Delsarte–Yudin bounds for 85 axes on ℝP³ with the Yukawa repulsion exp(−5r)/r

N = 85 undirected axes in ℝ⁴ act as classical particles. Two at an angle θ have the distance r = sin θ. (As unit quaternions they are orientations of a rigid body, and θ is half the rotation angle.) The energy E sums exp(−5r)/r over all 3570 pairs, and E₀ is its minimum.

Bounds are rounded outwards (lower ones down, upper ones up). Gaps come from the printed bounds.

Write exp(−5r)/r as f(t), with t = cos²θ. The zonal polynomials of ℝP³ are P₁ = (4t − 1)/3, P₂ = (16t² − 12t + 1)/5, P₃ = (64t³ − 80t² + 24t − 1)/7, P₄ = (256t⁴ − 448t³ + 240t² − 40t + 1)/9, P₅ = (1024t⁵ − 2304t⁴ + 1792t³ − 560t² + 60t − 1)/11, … By the addition theorem, each structure factor S_k = 1 + (2/85) Σ_pairs P_k(t) is a sum of squares. For h = Σ c_k P_k,
E = 3612.5 c₀ − 42.5 h(1) + Σ_pairs (f − h) + 42.5 Σ_(k≥1) c_k S_k,
so E₀ ≥ 3612.5 c₀ − 42.5 h(1) if h ≤ f and c₁, c₂, … ≥ 0.

Where should h touch f? The uniform moments are ⟨t^j⟩ = 1/4, 1/8, 5/64, 7/128, 21/512, 33/1024, 429/16384, … If S₁ to S_m vanished, a particle's 84 partners would have Σ t^j = 85⟨t^j⟩ − 1 = 81/4, 77/8, 361/64, 467/128, 1273/512, 1781/1024, 20081/16384, … up to j = m. Rule m, the Gauss or Radau quadrature for these sums, puts w partners at each root t of a polynomial. As f's derivatives are nonnegative, its Hermite interpolant there is an h ≤ f. Each has c_k ≥ 0, and proves E₀ ≥ 42.5 Σ w f. The last column is the rule's own 1 + Σ w P_(m+1)(t), which no real configuration can make negative. All entries are calculated from the unrounded t and w.
m | polynomial | t (w) | f(t) | lower bound | S_(m+1)
1 | 112t − 27 | 0.241 (84) | 0.01473 | 52.5 | −15
2 | t(162t − 77) | 0 (41.4), 0.475 (42.6) | 0.006738, 0.03691 | 78.6 | −9.7
3 | 240t² − 168t + 13 | 0.089 (59.5), 0.611 (24.5) | 0.008853, 0.07106 | 96.3 | −6.3
4 | t(1040t² − 944t + 159) | 0 (26.73), 0.223 (41.1), 0.684 (16.18) | 0.006738, 0.01385, 0.1072 | 105.52 | −3.4
5 | 3200t³ − 3440t² + 864t − 29 | 0.040 (41.64), 0.320 (29.61), 0.715 (12.75) | 0.007598, 0.01966, 0.1300 | 108.63 | −0.13
6 | t(464t³ − 504t² + 130t − 5) | 0 (4.25), 0.046 (38.02), 0.324 (29.05), 0.716 (12.68) | 0.006738, 0.007761, 0.01993, 0.1305 | 108.681 | 6.8
At m = 7, 256t⁴ + 3584t³ − 4080t² + 1040t − 35 has a root outside (0, 1). Rule 6 has S₈ = −2.2, S₉ = −0.19, S₁₀ = 1.8, S₁₁ = 0.38, S₁₂ = 2.0.

For an explicit h of degree 4, round the nodes to 0, 0.2, 0.2, 0.7, 0.7 (doubled where h is tangent). Calculated unrounded and shown to 6 decimals, f's divided differences are
order 0: 0.006738, 0.012771, 0.012771, 0.118052, 0.118052
order 1: 0.030166, 0.043679, 0.210563, 0.735587
order 2: 0.067562, 0.333768, 1.050049
order 3: 0.380295, 1.432563
order 4: 1.503241
h = 0.006738 + 0.030166t + 0.067562t(t − 0.2) + 0.380295t(t − 0.2)² + 1.503241t(t − 0.2)²(t − 0.7)
= 0.006738 − 0.010225t + 0.396481t² − 1.27327t³ + 1.503241t⁴
= 0.036476 + 0.171442 P₁ + 0.213733 P₂ + 0.148466 P₃ + 0.052848 P₄.
Here f − h = t(t − 0.2)²(t − 0.7)² f⁽⁵⁾(ξ)/120 ≥ 0, h(1) = 0.623 and E₀ ≥ 105.2.

Rule 6 violates S₈ ≥ 0. Linear programs go further, with h ≤ f proved in interval arithmetic.
degree | k > 6 held at S_k ≈ 0 | nearest shells t (w) with w ≥ 0.01, uncertified | lower bound | next S_k ≤ −0.002 (k ≤ 22) | seconds
8 | 8 | 0.066 (32.83), 0.336 (27.34), 0.718 (12.43) | 108.830 | S₉ = −2.3 | 0.04
9 | 8, 9 | 0.152 (16.6), 0.361 (22.68), 0.721 (12.05) | 109.013 | S₁₀ = −1.1 | 0.04
10 | 8, 9, 10 | 0.218 (15.18), 0.382 (18.14), 0.722 (11.87) | 109.082 | S₁₃ = −0.94 | 0.05
13 | 8, 9, 10, 13 | 0.227 (14.99), 0.384 (17.51), 0.722 (11.86) | 109.086 | S₁₆ = −0.88 | 0.06
22 | 8, 9, 10, 13, 16 | 0.231 (14.76), 0.385 (17.31), 0.722 (11.85) | 109.087 | – | 0.1

The best of 1000 numerical descents has, numerically, 25 kinds of site, with t from 0 to 0.781. Its verified energy gives 109.087 ≤ E₀ ≤ 109.649. Random positions average 208.44, so the correlation energy (the amount that the upper bound saves) is 98.79. Relative to the correlation energy, the gap is 58% at degree 1, 31% at 2, 14% at 3, 4.2% at 4, 1.0% at 5, 0.98% at 6, 0.83% at 8, 0.64% at 9, 0.57% at 10, 0.57% at 13 and 0.57% at 22.

Of the remaining gap of 0.562, Σ (f − h) supplies 58.6% (all shares are uncertified, and from unrounded values). Here the trial's pairs are assigned to the relaxed optimum's nearest shell in t:
r | partners, relaxed | partners, trial | share of gap
0.527 | 11.9 | 12.24 | 54.2%
0.784 | 17.3 | 16.49 | 4.0%
0.877 | 14.8 | 14.4 | 0.3%
0.964 | 14.2 | 14.52 | 0.1%
0.984 | 19.3 | 15.98 | under 0.1%
1.000 | 6.59 | 10.38 | under 0.1%
The S_k supply 41.4%, with 3.2% from those that the next table leaves out. Forbidding P_k at degree 22 adds the last column to the relative gap. A 0 means zero within the solvers' tolerance.
k | c_k | relaxed S_k | trial S_k | share of gap | loss
1 | 0.190 | 0 | 0.0016 | 2.2% | 81%
2 | 0.245 | 0 | 0.00083 | 1.5% | 51%
4 | 0.0986 | 0 | 0.0049 | 3.7% | 12%
5 | 0.0286 | 0 | 0.020 | 4.2% | 3.1%
6 | 0 | 0.80 | 1.2 | 0% | 0
7 | 0 | 4.5 | 3.6 | 0% | 0
8 | 0.00583 | 0 | 0.32 | 14.0% | 0.30%
9 | 0.00576 | 0 | 0.12 | 5.1% | 0.23%
10 | 0.00207 | 0 | 0.48 | 7.5% | 0.059%

No slack term can exceed the gap, so a ground state has every r ≥ 0.25 (by interval bounds on the last f − h; the trial's least is 0.468) and S₁ ≤ 0.562/(42.5c₁) ≤ 0.070.